A quantum dot of 23 unit cubes in five layers

Layer 1:
· · · · · ·
· · A · · ·
· · B · · ·
· · · · · ·
· · · · · ·

Layer 2:
· · · · · ·
· · C · · ·
· D E · · ·
· · · · · ·
· · · · · ·

Layer 3:
· · · · · ·
· F G H I ·
J K L M N O
P Q · · · ·
R · · · · ·

Layer 4:
· · · · S ·
· · T · U ·
· · · · · ·
· · · · · ·
· · · · · ·

Layer 5:
· · · · · ·
· · V W · ·
· · · · · ·
· · · · · ·
· · · · · ·

Layers are stacked along z, with x to the right and y up the page. Bound the lowest eigenvalue λ of the continuum −∇² in the union of A to W, with ψ = 0 on its surface. How is the kinetic energy shared between the directions?

Bounds, including the ranges in percent, are rounded outwards (lower ones down, upper ones up). Gaps and those ranges come from the printed bounds.

Enlarging the dot lowers λ, so the enclosing 6×5×5 box gives λ ≥ π²(1/36 + 1/25 + 1/25) ≥ 1.063. The ball of the same volume 23, with a radius just under 1.7642, lies lower too (Faber–Krahn), so λ ≥ π²/1.7642² ≥ 3.171. Along a wall-to-wall chord of length ℓ, the kinetic energy is at least π²/ℓ² per unit probability. Summed over the axis-parallel chords through a point, 1/ℓ² is 1/25 + 1/16 + 1/4 = 141/400 in G; 1/36 + 1/9 + 1/4 = 7/18 in K and L; 1/16 + 1/4 + 1/4 = 9/16 in I; 1/9 + 1/4 + 1/4 = 11/18 in E; 1/36 + 1/9 + 1 = 41/36 in J; 1/16 + 1/9 + 1 = 169/144 in F; and no less in A, B, C, D, H, M, N, O, P, Q, R, S, T, U, V and W. So λ ≥ 141π²/400 ≥ 3.479.

A plane section, which costs at least its own lowest level (certified separately), can replace two of the chords. Each cube then pays for its section and for the chord normal to it.

normal | sections and their lower bounds | a cheapest cube | λ ≥
x | ABCEGLTV 3.49; DFKQ 8.10; INSU 8.58; JPR 10.96; HM 12.33; O, W 19.73 | L: 3.49 + π²/36 | 3.76
y | BDEJKLMNO 4.29; ACFGHITUVW 6.45; PQ 12.33; R, S 19.73 | J: 4.29 + π²/9 | 5.38
z | FGHIJKLMNOPQR 2.88; CDE 9.58; AB, SU, VW 12.33; T 19.73 | G: 2.88 + π²/25 | 3.27

The inscribed 4×2×1 box FGHIKLMN gives λ ≤ 21π²/16 ≤ 12.96. A better trial state mixes the normalized ground states of four boxes, each extended by zero: u₁ on FGHIKLMN (4×2×1, level 12.96), u₂ on ABCEGL (1×2×3, level 13.44), u₃ on DEKL (2×1×2, level 14.81) and u₄ on JKPQ (2×2×1, level 14.81). Where they overlap, (∫uᵢuⱼ, ∫∇uᵢ·∇uⱼ) is (0.207, 0.868) for u₁u₂; (0.216, 1.21) for u₁u₃; (0.0395, 0.141) for u₁u₄; (0.291, 1.77) for u₂u₃; (0.114, 0.283) for u₃u₄. These are rounded to the safe side, and ψ = 10u₁ + 9u₂ + 7u₃ + 2u₄ has ∫ψ² ≥ 342.938 and ∫|∇ψ|² ≤ 3731.794, so λ ≤ 10.89.

Hersch's method gives each shared face its own number p, and adds p∫ψ² over that face to the energy on one side and −p∫ψ² on the other, which changes nothing in total. Each cube then separates into intervals with these Robin coefficients at their ends (∞ at walls), and λ is at least the lowest cube's level. The table gives each interval's two coefficients and its ground state, with rounded constants and coordinates measured within the cube, and adds up the exact levels, each rounded down.

cube | x ends: ground state | y | z | level ≥
A | (∞, ∞): sin(πx) | (−0.8, ∞): sin(0.759(1−y)) | (∞, −1.7): sinh(1.55z) | 9.86 + 0.57 − 2.42 = 8.01
B | (∞, ∞): sin(πx) | (∞, 0.8): sin(1.96y) | (∞, −2.4): sinh(2.36z) | 9.86 + 3.83 − 5.56 = 8.13
C | (∞, ∞): sin(πx) | (−1, ∞): (1−y) | (1.7, −1.4): sinh(1.38z + 1.1) | 9.86 − 1.91 = 7.95
D | (∞, −1.1): sinh(0.553x) | (∞, ∞): sin(πy) | (∞, −1.4): sinh(1.14z) | −0.31 + 9.86 − 1.31 = 8.24
E | (1.1, ∞): sin(2.06(1−x)) | (∞, 1): sin(2.03y) | (2.4, −0.8): sinh(0.458z + 0.19) | 4.24 + 4.11 − 0.21 = 8.14
F | (∞, −1.4): sinh(1.14x) | (−1.1, ∞): sinh(0.553(1−y)) | (∞, ∞): sin(πz) | −1.31 − 0.31 + 9.86 = 8.24
G | (1.4, 2.1): cos(1.62x − 0.71) | (−0.1, ∞): sin(1.50(1−y)) | (1.4, 3.4): sin(1.76(1−z) + 0.48) | 2.63 + 2.26 + 3.10 = 7.99
H | (−2.1, 1.3): cosh(2.11(1−x) + 0.72) | (0.1, ∞): sin(1.63(1−y)) | (∞, ∞): sin(πz) | −4.48 + 2.66 + 9.86 = 8.04
I | (−1.3, ∞): sinh(0.978(1−x)) | (0.4, ∞): sin(1.79(1−y)) | (∞, 2.8): sin(2.43z) | −0.96 + 3.20 + 5.89 = 8.13
J | (∞, −2.4): sinh(2.36x) | (1, ∞): sin(2.03(1−y)) | (∞, ∞): sin(πz) | −5.56 + 4.11 + 9.86 = 8.41
K | (2.4, −0.3): sin(0.891x + 0.36) | (2.5, 1.1): sin(1.60y + 0.57) | (1.4, ∞): sin(2.15(1−z)) | 0.79 + 2.56 + 4.61 = 7.96
L | (0.3, 2): sin(1.25(1−x) + 0.56) | (∞, 0.1): sin(1.63y) | (0.8, ∞): sin(1.96(1−z)) | 1.55 + 2.66 + 3.83 = 8.04
M | (−2, 1.8): cosh(2.00(1−x) + 1.5) | (∞, −0.1): sin(1.50y) | (∞, ∞): sin(πz) | −4.02 + 2.26 + 9.86 = 8.10
N | (−1.8, 3.4): sinh(1.77(1−x) + 0.58) | (∞, −0.4): sin(1.26y) | (∞, ∞): sin(πz) | −3.13 + 1.59 + 9.86 = 8.32
O | (−3.4, ∞): sinh(3.39(1−x)) | (∞, ∞): sin(πy) | (∞, ∞): sin(πz) | −11.51 + 9.86 + 9.86 = 8.21
P | (∞, −1.4): sinh(1.14x) | (3.4, −1): sinh(0.751y + 0.22) | (∞, ∞): sin(πz) | −1.31 − 0.57 + 9.86 = 7.98
Q | (1.4, ∞): sin(2.15(1−x)) | (∞, −2.5): sinh(2.46y) | (∞, ∞): sin(πz) | 4.61 − 6.08 + 9.86 = 8.39
R | (∞, ∞): sin(πx) | (∞, −3.4): sinh(3.39y) | (∞, ∞): sin(πz) | 9.86 − 11.51 + 9.86 = 8.21
S | (∞, ∞): sin(πx) | (−3.4, ∞): sinh(3.39(1−y)) | (∞, ∞): sin(πz) | 9.86 − 11.51 + 9.86 = 8.21
T | (∞, ∞): sin(πx) | (∞, ∞): sin(πy) | (−3.4, 2.8): cosh(3.40(1−z) + 1.2) | 9.86 + 9.86 − 11.57 = 8.15
U | (∞, ∞): sin(πx) | (∞, 3.4): sin(2.51y) | (−2.8, ∞): sinh(2.78(1−z)) | 9.86 + 6.28 − 7.72 = 8.42
V | (∞, 3.4): sin(2.51x) | (∞, ∞): sin(πy) | (−2.8, ∞): sinh(2.78(1−z)) | 6.28 + 9.86 − 7.72 = 8.42
W | (−3.4, ∞): sinh(3.39(1−x)) | (∞, ∞): sin(πy) | (∞, ∞): sin(πz) | −11.51 + 9.86 + 9.86 = 8.21

Hence λ ≥ 7.95, set by C, which beats the planes' 5.38. Subdividing tightens this. Each row below uses the optimal p on its grid for the lower bound, and Rayleigh–Ritz with piecewise triquadratic functions for the upper one. Graded parts grow as 1:3:5 from both ends.

parts per side | numbers p | functions | lower | upper | gap/upper | time
1 | 29 | 59 | 8.07 | 9.46 | 15% | 10 ms
2 equal | 392 | 903 | 8.34 | 9.24 | 9.7% | 60 ms
4 equal | 3776 | 9359 | 8.69 | 9.14 | 4.9% | 0.8 s
4 graded | 3776 | 9359 | 8.81 | 9.11 | 3.3% | 0.8 s
6 graded | 13464 | 34199 | 8.93 | 9.09 | 1.8% | 6.3 s

Let T be the ground state's kinetic energy along one axis. Multiplying that term by t is the same as dividing lengths along the axis by √t, and the new level is at most 9.09 + (t − 1)T.

axis | t | lower | upper | hence
x | 0.64 | 7.69 | 7.93 | T ≤ 3.89
x | 1.44 | 9.69 | 10.02 | T ≥ 1.36
y | 0.64 | 7.66 | 7.93 | T ≤ 3.98
y | 1.44 | 10.04 | 10.36 | T ≥ 2.15
z | 0.64 | 7.32 | 7.55 | T ≤ 4.92
z | 1.44 | 10.05 | 10.39 | T ≥ 2.18

With 8.93 ≤ λ ≤ 9.09, T is 14% to 44% of λ along x (the best trial state has 28.0%), 23% to 45% of λ along y (the best trial state has 33.1%) and 23% to 56% of λ along z (the best trial state has 38.9%).